Delsarte–Yudin bounds for 29 particles on the sphere S³ with the flat-topped repulsion exp(−(r/1.2)³)

N = 29 classical particles lie on the unit sphere in ℝ⁴, and r is the chord between two. The energy E sums exp(−(r/1.2)³) over all 406 pairs, and E₀ is its minimum. Particles may coincide.

Bounds are rounded outwards (lower ones down, upper ones up). Gaps and the slack on the trial come from the printed bounds, and shares of the slack are rounded so that they add up.

Write exp(−(r/1.2)³) as f(t), with t = x·y = 1 − r²/2. The zonal polynomials of S³ are P₁ = t, P₂ = (4t² − 1)/3, P₃ = 2t³ − t, P₄ = (16t⁴ − 12t² + 1)/5, P₅ = (16t⁵ − 16t³ + 3t)/3, … By the addition theorem, each structure factor S_k = 1 + (2/29) Σ_pairs P_k(t) is a sum of squares. For h = Σ c_k P_k,
E = 420.5 c₀ − 14.5 h(1) + Σ_pairs (f − h) + 14.5 Σ_(k≥1) c_k S_k,
so E₀ ≥ 420.5 c₀ − 14.5 h(1) if h ≤ f and c₁, c₂, … ≥ 0. Numerically f = 0.296 + 0.517 P₁ + 0.274 P₂ + 0.0116 P₃ − 0.0535 P₄ − 0.0297 P₅ − 0.00869 P₆ + … The negative P₄ term rules out h = f.

Linear programs find h, and interval arithmetic proves h ≤ f. The dual optimum (uncertified) gives a particle w partners at each contact point t, and its first negative S_k shows the least degree worth trying next.
degree | t (w) with w ≥ 0.01 | f(t) | lower bound | next S_k ≤ −0.002 (k ≤ 20) | seconds
1 | −0.036 (28) | 0.178 | 72.3 | S₂ = −8.3 | 0.06
2 | −1 (4.2), 0.051 (21.8), 1 (2) | 0.01, 0.22, 1 | 99.802 | S₃ = −2.2 | 0.03
3 | −1 (3.6), 0 (21.8), 1 (2.6) | 0.01, 0.195, 1 | 99.946 | – | 0.08

The best of 300 descents puts the particles on 8 sites, to within r = 0.02: 5 sites holding 4 and 3 sites holding 3. Pairs of sites lie at t = −0.996 (×3), −0.991 (×1), −0.063 (×3), −0.036 (×6), −0.001 (×6), 0.041 (×6), 0.070 (×3). Its S_k start 0.0057, 0.032, 0.32, 11, 0.22, 4.0. Its verified energy gives 99.946 ≤ E₀ ≤ 100.258. Random positions average 119.99, so the correlation energy (the amount that the upper bound saves) is 19.73. Relative to the correlation energy, the gap is 142% at degree 1, 2.3% at 2 and 1.6% at 3.

A short certificate is exactly
h = 0.27209 + 0.4865 P₁ + 0.2327 P₂ + 0.0087 P₃,
with h ≤ f proved on 20 subintervals. It has h(1) = 0.99999 against f(1) = 1, so E₀ ≥ 99.913. Its slack on the trial is 0.345. From unrounded values, the S_k supply 54.4% of that, including S₁ (11.6%), S₂ (31.0%) and S₃ (11.8%). The table shares out the rest, assigning the trial's pairs to the nearest local minimum of f − h.
t | P₁, P₂, P₃ | f | h | pairs | share of slack
−1 | −1, 1, −1 | 0.00976 | 0.00959 | 52 | 13.2%
6×10⁻⁵ | 6×10⁻⁵, −0.333, −6×10⁻⁵ | 0.19463 | 0.19455 | 315 | 32.3%
1 | 1, 1, 1 | 1.00000 | 0.99999 | 39 | 0.1%

The same h gives E₀ ≥ 0.136045N² − 0.499995N for every N.
N | lower | trial's sites × occupancy | upper
27 | 85.676 | 3×4 + 5×3 | 86.042
28 | 92.659 | 4×4 + 4×3 | 92.968
29 | 99.913 | 5×4 + 3×3 | 100.258
30 | 107.440 | 6×4 + 2×3 | 107.754
31 | 115.239 | 7×4 + 1×3 | 115.452

Must particles come close? If all pairs have r ≥ r₀, h ≤ f is only needed there, and degree 20 gives E ≥ 100.004 for r₀ = 0.05, E ≥ 100.168 for r₀ = 0.1 and E ≥ 100.770 for r₀ = 0.2. The last exceeds the upper bound, so every ground state has a pair with r < 0.2.